A strict-correlation bound on the ground state of three electrons hopping on 10 sites of a triangular lattice

A finite lattice model has three spin-½ electrons, at most two per site. Along two unit vectors at 60°, the sites are A (6,0), B (4,1), C (5,1), D (6,1), E (3,2), F (2,3), G (3,3), H (4,3), J (0,4), K (1,4):

          A
       B C D
      E
     F G H
  J K

The Coulomb pair energy 60/r is rounded to w = 60, 35, 30, 23, 20, 17, 17, 14, 13, 12, 11 at squared distances r² = 1, 3, 4, 7, 9, 12, 13, 19, 21, 27, 28. A pair on one site has w = 180. A trap 6r² around E gives the rounded site energies v = A 42, B 6, C 18, D 42, E 0, F 6, G 6, H 18, J 42, K 24. With n_i counting the particles on site i, the Hamiltonian is Ĥ = T + Σ v_i n_i + W, where W is the total repulsion and T hops with amplitude −t = −5 along the bonds AC, AD, BC, BE, CD, EF, EG, FG, FK, GH, JK. E₀ is its lowest eigenvalue.

Bounds are rounded outwards (lower ones down, upper ones up). Gaps come from the printed numbers.

The pair energies are
    A   B   C   D   E   F   G   H   J   K
A 180  35  60  60  23  17  20  23  11  13
B     180  60  30  60  30  35  30  17  20
C         180  60  35  23  30  35  14  17
D             180  23  17  23  30  12  14
E                 180  60  60  35  23  30
F                     180  60  30  35  60
G                         180  60  23  35
H                             180  17  23
J                                 180  60
K                                     180

Upper bounds. Without hopping, the best configuration (list of occupied sites) is BFH, with repulsion 30 + 30 + 30 = 90 and site energy 30, so E₀ ≤ 120. A trial vector from diagonalizing 450 states of least |S_z| gives E₀ ≤ 106.51, with ⟨n⟩ = A 0.08, B 0.43, C 0.42, D 0.07, E 0.30, F 0.21, G 0.35, H 0.33, J 0.17, K 0.65 (rounding makes them total 3.01). Gaps are relative to the 13.49 that hopping gains.

Lower bounds. For any potential u, Ĥ = (T + Σ (v_i + u_i) n_i) + (W − Σ u_i n_i). The first part describes free fermions, and is at least the sum of its lowest filled levels, which are rounded down here. The second is classical, and is at least its minimum over the 210 configurations.
1. Take u = 0. The filled levels sum to −2·8.05 + 2.50 = −13.60. The classical minimum is 51, at AHJ. So E₀ ≥ 37.40 (gap 512%).
2. Take u = −v, which leaves bare hopping. The filled levels sum to −2·12.50 − 10.63 = −35.63. The classical minimum is 90 + 30 = 120, at BFH. So E₀ ≥ 84.37 (gap 164%).
3. Take the mean field of the trial occupations, Σ_{j≠i} w_ij ⟨n_j⟩ + 90⟨n_i⟩, rounded and shifted: u = (0, 44, 36, 2, 53, 51, 52, 30, 10, 41). The filled levels sum to 2·35.00 + 42.32 = 112.32. The classical minimum is 82 − 130 = −48, at CEK. So E₀ ≥ 64.32 (gap 313%).
4. Maximize over u, which is Kohn–Sham theory with the strictly correlated functional, and round: u = (10, 34, 26, 6, 44, 40, 44, 19, 0, 15). The filled levels sum to 2·31.58 + 34.04 = 97.20. The classical minimum is 66 − 69 = −3, at AEK (tied with BDF, BFH, BGJ, BGK, CEK, CGJ and CGK). So E₀ ≥ 94.20 (gap 91%).

Before u is rounded, mixtures of the free ground states and of the classical minima share one density, A 0.06, B 0.57, C 0.37, D 0.09, E 0.43, F 0.35, G 0.22, H 0.26, J 0.15, K 0.50 (uncertified). The determinant of the filled levels is itself a trial state, with energy at most 151.1, which is worse than not hopping at all. The gap of 12.31 has two sources: the trial vector lies 6.60 above step 4's sum of levels and 5.71 above its classical minimum. Eight of the vector's likeliest configurations are
configuration | repulsion W | Σu | W − Σu above its minimum | probability
CEK | 35 + 17 + 30 = 82 | 85 | 0 | 0.129
BHK | 30 + 20 + 23 = 73 | 68 | 8 | 0.127
CGK | 30 + 17 + 35 = 82 | 85 | 0 | 0.102
BGK | 35 + 20 + 35 = 90 | 93 | 0 | 0.101
BFH | 30 + 30 + 30 = 90 | 93 | 0 | 0.079
CGJ | 30 + 14 + 23 = 67 | 70 | 0 | 0.034
BGJ | 35 + 17 + 23 = 75 | 78 | 0 | 0.033
CHK | 35 + 17 + 23 = 75 | 60 | 18 | 0.032

Changing the hopping, with u optimized anew and each gap relative to that hopping's gain:
t | E₀ ≥, with u = 0 | E₀ ≥, best u | E₀ ≤ | gap
1 | 55.1 | 116.97 | 119.09 | 233%
3 | 47.5 | 106.25 | 114.50 | 150%
5 | 37.4 | 94.20 | 106.51 | 91%
10 | 8.6 | 61.98 | 79.01 | 42%
30 | −124.1 | −76.39 | −49.66 | 16%
100 | −618.0 | −573.24 | −537.41 | 5.5%